A donor in a square quantum well in a strong magnetic field

A unit charge sits at the origin, and the electron is kept to 0 < z < 2 by hard walls, with no image forces. In effective atomic units the nonrelativistic electron has H = ½(p + A)² − 100 − 1/r, with A = 100(−y, x, 0), so B = 200, and the lowest Landau level is at 0. In the 3D continuum, enclose E, the lowest level with L_z = −1.

Bounds, including those on constants and percentages, are rounded outwards (lower ones down, upper ones up), as are the least and greatest depths. Gaps and percentages come from the printed numbers.

Since 1/r ≤ 1/z, one-dimensional hydrogen gives E ≥ −1/2. Binding is measured from the empty well's lowest level, (1/8)π² ≈ 1.233701.

The Landau level n costs 200n. Let Vₙ(z) be the attraction's element between levels 0 and n. A unit charge at the origin has V₀ = 10·[(1 − 2ζ²)g + 2ζ]/2, with ζ = 10·|z| and g = √π exp(ζ²) erfc ζ. That peaks at ½√(100π) ≤ 8.87, where (Vₙ/V₀)² = 1/8, 3/64 and 25/1024 for n = 1, 2, 3, and falls as 1/|z| − 0.01/|z|³. On n ≥ 1, a computed matrix norm gives 1/r ≤ 0.73n√B, so the attraction and E use at most 0.73/√200 + 1.2338/200 ≤ 0.058 of those levels' cost. Completing the square on them puts E between the lowest levels of the 1D wells V₀ and
  W = V₀ + Y/0.942,  Y = Σ Vₙχₙ over all n ≥ 1.
Freezing z gives χₙ = Vₙ/(200n), and Schur's test allows the smoothed χₙ = (200n + ½p_z²)⁻¹Vₙ, taken on the whole line. The table's Y is summed from unrounded Vₙ.
z | axial attraction | V₀ | V₁ | V₂ | frozen Y | smoothed Y
0 | ∞ | 8.86 | 3.13 | 1.9 | 0.066 | 0.048
0.025 | 40.0 | 8.47 | 2.77 | 1.6 | 0.048 | 0.039
0.05 | 20.0 | 7.73 | 2.17 | 1.1 | 0.028 | 0.025
0.1 | 10.0 | 6.21 | 1.23 | 0.46 | 0.0082 | 0.0092
0.2 | 5.00 | 4.16 | 0.422 | 0.091 | 9.1e-4 | 0.0012
0.5 | 2.00 | 1.93 | 0.0480 | 0.0029 | 1.2e-5 | 1.3e-5
2 | 0.500 | 0.499 | 8.74e-4 | 4.0e-6 | 3.8e-9 | 3.8e-9

The nodes of u″ = −q²u, q² = 2(depth + ε), count the levels below ε. Take ε = −0.17 with the frozen W's greatest depth in each step, and ε = 0.08 with V₀'s least. Start from u(0) = 0, and carry q and u′/u unrounded.
z | greatest | q | final u′/u | least | q | final u′/u
0 to 0.14 | 8.94 | 4.19 | 6.30 | 5.22 | 3.26 | 6.64
0.14 to 0.21 | 5.25 | 3.19 | 3.85 | 4 | 2.86 | 4.12
0.21 to 0.28 | 4.02 | 2.77 | 2.60 | 3.2 | 2.56 | 2.83
0.28 to 0.34 | 3.22 | 2.47 | 1.93 | 2.72 | 2.37 | 2.13
0.34 to 0.41 | 2.74 | 2.27 | 1.38 | 2.3 | 2.18 | 1.56
0.41 to 0.48 | 2.32 | 2.07 | 0.978 | 1.99 | 2.03 | 1.14
0.48 to 0.56 | 2.01 | 1.92 | 0.632 | 1.73 | 1.90 | 0.778
0.56 to 0.63 | 1.74 | 1.77 | 0.393 | 1.54 | 1.80 | 0.522
0.63 to 0.72 | 1.55 | 1.66 | 0.138 | 1.36 | 1.70 | 0.249
0.72 to 0.82 | 1.37 | 1.55 | −0.102 | 1.2 | 1.60 | −0.00940
0.82 to 0.92 | 1.21 | 1.44 | −0.315 | 1.07 | 1.52 | −0.241
0.92 to 1 | 1.08 | 1.35 | −0.473 | 0.99 | 1.46 | −0.422
1 to 1.2 | 0.994 | 1.28 | −0.897 | 0.826 | 1.35 | −0.868
1.2 to 1.4 | 0.83 | 1.15 | −1.43 | 0.708 | 1.26 | −1.45
1.4 to 2 | 0.711 | 1.04 | −176 | 0.498 | 1.08 | 182 (after a node)
With 0 and 1 nodes, −0.17 ≤ E ≤ 0.08.

With fine steps, and χ₁ to χ_N smoothed and used in the trial f(z)(|0⟩ + Σχₙ|n⟩):
N | lower | upper | gap/binding | seconds
0 | −0.03496 | −0.03476 | 0.016% | 0.1
1 | −0.03497 | −0.03481 | 0.013% | 0.1
3 | −0.03497 | −0.03481 | 0.013% | 0.1
Relative gaps use the electron's binding energy at the best upper bound, 1.268511. The adiabatic approximation, which keeps V₀ alone, has its level between −0.03487 and −0.03476. So the fine steps account for a gap of at most 0.0087%, and that approximation misses at most 0.016% of the binding. The binding energy is overstated 1.37 times by 1/r ≤ 1/z.

The adiabatic state has ⟨V₀⟩ ≈ 1.38, ⟨z⟩ ≈ 0.88 and √⟨z²⟩ ≈ 0.957 (uncertified), and rms distance from the axis √(4/200) ≈ 0.141.

Varying B:
B | lower | upper
200 | −0.03497 | −0.03481
600 | −0.08159 | −0.08145
1400 | −0.10144 | −0.10131
3000 | −0.11182 | −0.11169
6000 | −0.11740 | −0.11726